He⁺ at 0.5 bohr from a metal: a lower bound from the local energy, built term by term

An electron is kept in z > 0 by a hard wall, and is at distance b from a nucleus B of charge 2, fixed on the z axis at z = 0.5. Its distance from B's mirror image A is a. The medium behind the wall gives each charge an image of −1 times that charge. E is the ground-state energy. In atomic units, without the constant Coulomb energy between A and B,
  H = −∇²/2 + V, with V = 2/a − 2/b − 1/(4z).
A large variational calculation gives E ≈ −0.30354 (computed), and the continuum starts at −0.03125. The task is to prove a lower bound without a basis set.

The configurations are 0 ≤ a − b ≤ 1 ≤ a + b. Let c = (a² + b² − 1)/(2ab), the cosine of the angle between the directions to A and B. Also z = (a² − b²)/2. The lowest state is unique and has no nodes, so it is a function of a and b. With Δ = ∇²,
  |∇a|² = 1, |∇b|² = 1, ∇a·∇b = c, Δa = 2/a, Δb = 2/b.

The local energy of φ = exp(−S) is
  W = Hφ/φ = V + ΔS/2 − |∇S|²/2.
For any state ψ of this form, integration by parts gives ⟨ψ|H − W|ψ⟩ = ∫|∇ψ − ψ∇φ/φ|²/2 ≥ 0, so E ≥ inf W (Barta's inequality). Here S must be finite inside the region. It may have cusps, but no kink across a surface, which would add a delta function to W. W is concave in the coefficients of S, so optimizing them is a convex problem with one constraint for each configuration, and only a few constraints are active. Adding a multiple of f to S changes W at the rate Δf/2 − ∇S·∇f. It can raise the best bound by at most its coefficient times the sum of these rates, weighted by the active constraints' Lagrange multipliers. Limits are for ε → 0⁺. Where W diverges, the constraint is that its leading coefficient is not negative, and the rates are those of that coefficient. The rates use the printed coefficients. Multipliers and optimized values are only computed. The multipliers add up to 1, apart from those where W diverges, and negligible ones are left out. “Proved” means that W ≥ the bound, with its denominators cleared, was verified rigorously for all configurations by Bernstein subdivision. Proved bounds are rounded down, and the gaps and their percentages come from the bounds and E as printed.

Start with S = αb + βa + γ ln(a² − b²), for which
  W = (β + 2)/a + (α − 2)/b − 1/(4z) − 2γa²/(a² − b²)² − 2γb²/(a² − b²)² + 4γabc/(a² − b²)² − (β + 2γa/(a² − b²))²/2 − (α − 2γb/(a² − b²))²/2 − c(α − 2γb/(a² − b²))(β + 2γa/(a² − b²)).
With γ = −0.1, β = −0.34 and α = 2.01, E ≥ −1.77 is proved, which leaves a gap of 1.5 to the computed E.
At the optimum, the active constraints are:
  (1) a = 1/ε + 0.5 + 0.235ε, b = 1/ε + 0.5 − 0.235ε (far away): W → −α²/2 − αβ − β²/2 − 5000γ²/2209 − 5000γ/2209 − 25/47, multiplier 0.7
  (2) a = 0.85, b = 0.15 (between A and B): multiplier 0.3
Constraint (2) lies on a = 0.5 + 0.5ℓ, b = 0.5 − 0.5ℓ for some ℓ, where
  W = −γ(1 + ℓ)²/(2ℓ²) − γ(1 − ℓ²)/ℓ² − γ(1 − ℓ)²/(2ℓ²) − 1/(2ℓ) + 2(β + 2)/(1 + ℓ) + 2(α − 2)/(1 − ℓ) − (γ(1 + ℓ)/ℓ + γ(1 − ℓ)/ℓ − α + β)²/2.

Each new term comes from a scan of simple ones, with constants sized from the variational wave function. Every candidate in turn is added, with all the coefficients roughly optimized, and one is picked by how much of the gap it closes, with a penalty for a long Δf. The other candidates shown are sampled afterwards, favouring those that gain, but leaving out any that beat it or nearly tie. Pairs of the candidates shown are tried too, though some may be skipped. A pair is kept only if it looks clearly better than those tried that include the term picked and have no tiny coefficient. The search also tries dropping a term that it added earlier, or changing any constant in it. These tries are reported only when they are adopted.

Round 1. About 60 candidates are tried for a term δf, including these:
  f = ln(1 + a² − b²), Δf = −4/(1 + a² − b²)².
  f = ln(a + b), Δf = 2/(a(a + b)) + 2/(b(a + b)) − 2(1 + c)/(a + b)².
  f = 1/(a + b), Δf = −2/(ab(a + b)³).
  f = ln(2 + a²), Δf = 6/(2 + a²) − 4a²/(2 + a²)².
  f = ab/(10 + a + b), Δf = 2a/(b(10 + a + b)) + 2b/(a(10 + a + b)) + 2c/(10 + a + b) − 2a(2 + c)/(10 + a + b)² − 2b(2 + c)/(10 + a + b)² + 4ab(1 + c)/(10 + a + b)³.
With all the coefficients optimized again:
  f | rates at (1), (2) | weighted sum | best δ | bound
  ln(1 + a² − b²) | −0.31, 2.4 | 0.50 | 2.5 | −1.12
  ln(a + b) | 0, 7.8 | 2.3 | 1.0 | −0.50
  1/(a + b) | 0, −7.8 | −2.3 | −1.0 | −0.82
  ln(2 + a²) | 0, 2.6 | 0.78 | 1.6 | −1.26
  ab/(10 + a + b) | −0.84, 0.26 | −0.51 | −4.6 | −0.77
Keep ln(a + b), so that S = αb + βa + γ ln(a² − b²) + δ ln(a + b).
With δ = 1, γ = −0.66, β = −0.25 and α = 1.1, E ≥ −0.501 is proved, which leaves a gap of 0.20.
At the optimum, the active constraints are:
  (1) a = 1.25, b = 0.88: multiplier 0.46
  (2) a = 1/ε + 0.5 + 0.5ε, b = 1/ε + 0.5 − 0.5ε (far away): W → −α²/2 − αβ − β²/2 − γ²/2 − γ/2 − 1/4, multiplier 0.32
  (3) a = 1.24, b = 0.24 (on the axis): multiplier 0.22
Constraint (3) lies on a = 1 + b, where
  W = (α − 2)/b + δ/(b(1 + 2b)) − 1/(2(1 + 2b)) + δ/((1 + 2b)(1 + b)) − 2γ(1 + b)²/(1 + 2b)² − 2δ/(1 + 2b)² + 4γb(1 + b)/(1 + 2b)² − 2γb²/(1 + 2b)² + (β + 2)/(1 + b) − (α + β + 2γ(1 + b)/(1 + 2b) + 2δ/(1 + 2b) − 2γb/(1 + 2b))²/2.

Round 2. About 55 candidates are tried for a term ηf, including these:
  f = b²/a, Δf = 6/a − 4bc/a².
  f = ln(5 + a²), Δf = 6/(5 + a²) − 4a²/(5 + a²)².
  f = b(a − b)², Δf = 2a²/b − 12a − 4b²/a + 18b + 4ac − 8bc.
  f = b/a, Δf = 2/(ab) − 2c/a².
  f = ln(5 + a), Δf = 2/(a(5 + a)) − 1/(5 + a)².
  f = ln(1 + a² − b²).
  f = 1/(a + b).
With all the coefficients optimized again:
  f | rates at (1), (2), (3) | weighted sum | best η | bound
  b²/a | −0.98, −0.85, 1.6 | −0.37 | −0.13 | −0.475
  ln(5 + a²) | 0.39, 0, −0.11 | 0.16 | 0.65 | −0.479
  b(a − b)² | 1.3, 0, 1.2 | 0.86 | 0.13 | −0.438
  b/a | −1.02, 0, 1.86 | −0.06 | −0.12 | −0.492
  ln(5 + a) | 0.12, 0, −0.093 | 0.035 | 0.65 | −0.487
  ln(1 + a² − b²) | 1.3, 0.22, −1.4 | 0.36 | 0.39 | −0.398
  1/(a + b) | 0.32, 0, 0.16 | 0.18 | 0.18 | −0.474
Keep ln(1 + a² − b²), so that S = αb + βa + γ ln(a² − b²) + δ ln(a + b) + η ln(1 + a² − b²).
With η = 0.4, δ = 1, γ = −0.834, β = −0.4 and α = 1.18, E ≥ −0.403 is proved, which leaves a gap of 0.099.
At the optimum, the active constraints are:
  (1) a = 1.5, b = 0.5 (on the axis): multiplier 0.52
  (2) a = 1/ε + 0.5 + 0.7ε, b = 1/ε + 0.5 − 0.7ε (far away): W → −α²/2 − αβ − β²/2 − 25γ²/98 − 50γη/133 − 50η²/361 − 25γ/98 − 50η/361 − 5/28, multiplier 0.29
  (3) a = 1.11, b = 0.62: multiplier 0.15
  (4) a = 0.68, b = 0.33: multiplier 0.04

Round 3. About 55 candidates are tried for a term ζf, including these:
  f = b²/(1 + b), Δf = 6/(1 + b) − 6b/(1 + b)² + 2b²/(1 + b)³.
  f = 1/a, Δf = 0.
  f = b²/(0.5 + b), Δf = 6/(0.5 + b) − 6b/(0.5 + b)² + 2b²/(0.5 + b)³.
  f = b²/a.
With all the coefficients optimized again:
  f | rates at (1), (2), (3), (4) | weighted sum | best ζ | bound
  b²/(1 + b) | 0.73, −0.78, −0.021, −0.71 | 0.12 | 0.35 | −0.372
  1/a | 0.54, 0, −0.25, −12 | −0.24 | −0.20 | −0.353
  b²/(0.5 + b) | 0.84, −0.78, −0.15, −1.2 | 0.14 | 0.23 | −0.373
  b²/a | 0.88, −0.78, −0.11, −1.0 | 0.17 | 0.14 | −0.385
Keep 1/a, so that S = αb + βa + γ ln(a² − b²) + δ ln(a + b) + η ln(1 + a² − b²) + ζ/a.
With ζ = −0.2, η = 0.66, δ = 0.83, γ = −1, β = −0.488 and α = 1.22, E ≥ −0.355 is proved, which leaves a gap of 0.051.
At the optimum, the active constraints are:
  (1) a = 1.36, b = 0.52: multiplier 0.57
  (2) a = 1/ε + 0.5 + 0.8ε, b = 1/ε + 0.5 − 0.8ε (far away): W → −α²/2 − αβ − β²/2 − 25γ²/128 − 25γη/84 − 50η²/441 − 25γ/128 − 50η/441 − 5/32, multiplier 0.37
  (3) a = 0.86, b = 0.47: multiplier 0.06
  (4) a = 0.5 + 0.5ε, b = 0.5 − 0.5ε (at the wall, between A and B): ε²W → −2γ² − 2γ, multiplier 0.099

Round 4. About 55 candidates are tried for a term κf, including these:
  f = a/(a + b), Δf = 2/(a(a + b)) − 2(2 + c)/(a + b)² − 2a/(b(a + b)²) + 4a(1 + c)/(a + b)³.
  f = ln(3 + ab), Δf = −(3 − 9a² − 9b² − a³b − ab³)/(ab(3 + ab)²).
  f = b²/a.
  f = ab/(10 + a + b).
  f = (a − b)⁴, Δf = 8(a − b)³/a − 8(a − b)³/b + 24(1 − c)(a − b)².
  f = ln(5 + a).
  f = b²/a², Δf = 6/a² + 2b²/a⁴ − 8bc/a³.
With all the coefficients optimized again:
  f | rates at (1), (2), (3), (4) | weighted sum | best κ | bound
  a/(a + b) | −0.0063, 0, 1.7, 0 | 0.098 | 0.15 | −0.340
  ln(3 + ab) | 0.34, 0, 0.12, 0 | 0.20 | 0.28 | −0.323
  b²/a | 0.87, −0.73, −0.81, 0 | 0.18 | 0.10 | −0.340
  ab/(10 + a + b) | 0.12, −0.37, 0.031, 0 | −0.067 | −0.44 | −0.328
  (a − b)⁴ | 0.44, 0, 3.0, 0 | 0.43 | no gain (meaning under about 1% of what is left to gain)
  ln(5 + a) | −0.00078, 0, 0.58, 0 | 0.034 | 1.2 | −0.328
  b²/a² | 0.46, 0, −1.3, 0 | 0.18 | 0.052 | −0.347
Keep ln(3 + ab), so that S = αb + βa + γ ln(a² − b²) + δ ln(a + b) + η ln(1 + a² − b²) + ζ/a + κ ln(3 + ab).
With κ = 0.27, ζ = −0.18, η = 0.58, δ = 0.88, γ = −1, β = −0.455 and α = 1.06, E ≥ −0.3239 is proved, which leaves a gap of 0.020.
At the optimum, the active constraints are:
  (1) a = 2.73, b = 2.34: multiplier 0.57
  (2) a = 1.51, b = 0.55: multiplier 0.23
  (3) a = 1.32, b = 0.43: multiplier 0.09
  (4) a = 0.97, b = 0.28: multiplier 0.09
  (5) a = 0.8, b = 0.45: multiplier 0.02
  (6) a = 0.5 + 0.5ε, b = 0.5 − 0.5ε (at the wall, between A and B): ε²W → −2γ² − 2γ, multiplier 0.098

Round 5. About 50 candidates are tried for a term νf, including these:
  f = ab/(10 + a + b).
  f = 1/(10 + a² − b²), Δf = 8/(10 + a² − b²)³.
  f = ln(1 + b²), Δf = 6/(1 + b²) − 4b²/(1 + b²)².
  f = (a − b)²/(0.5 + (a − b)²), Δf = 4(1 − 9a² + 18ab − 9b² + 2a⁴ − 8a³b + 12a²b² − 8ab³ + 2b⁴)/(ab(1 + 2a² − 4ab + 2b²)³).
  f = a² − b², Δf = 0.
Two more from the sample are left out, because their weighted sums of rates are unreliable.
With all the coefficients optimized again:
  f | rates at (1), (2), (3), (4), (5), (6) | weighted sum | best ν | bound
  ab/(10 + a + b) | −0.104, 0.123, 0.162, 0.151, 0.0139, 0 | −0.0025 | −0.10 | −0.3229
  1/(10 + a² − b²) | −0.0040, 0.015, 0.0090, −0.026, −0.077, 0 | −0.0019 | −4.4 | −0.3183
  ln(1 + b²) | −0.52, 1.0, 1.3, 1.5, −0.82, 0 | 0.17 | 0.024 | −0.3205
  (a − b)²/(0.5 + (a − b)²) | 0.24, −0.52, −0.71, −0.36, 6.4, 0 | 0.049 | no gain
  a² − b² | 0.90, −1.8, −0.85, 3.4, 8.8, 0 | 0.50 | 0.017 | −0.3178
Keep a² − b², so that S = αb + βa + γ ln(a² − b²) + δ ln(a + b) + η ln(1 + a² − b²) + ζ/a + κ ln(3 + ab) + ν(a² − b²).
With ν = 0.017, κ = 0.18, ζ = −0.26, η = 0.54, δ = 0.816, γ = −1, β = −0.457 and α = 1.134, E ≥ −0.3183 is proved, which leaves a gap of 0.015.

In all, S = 1.134b − 0.457a − ln(a² − b²) + 0.816 ln(a + b) + 0.54 ln(1 + a² − b²) − 0.26/a + 0.18 ln(3 + ab) + 0.017(a² − b²)
gives E ≥ −0.3183. The gap is 1.0% of the first one, and 5.4% of the binding energy. Optimized, all the terms give −0.3178, and leaving out one that was added earlier would give:
  without ln(a + b): −0.53
  without ln(1 + a² − b²): −0.378
  without 1/a: −0.357
  without ln(3 + ab): −0.340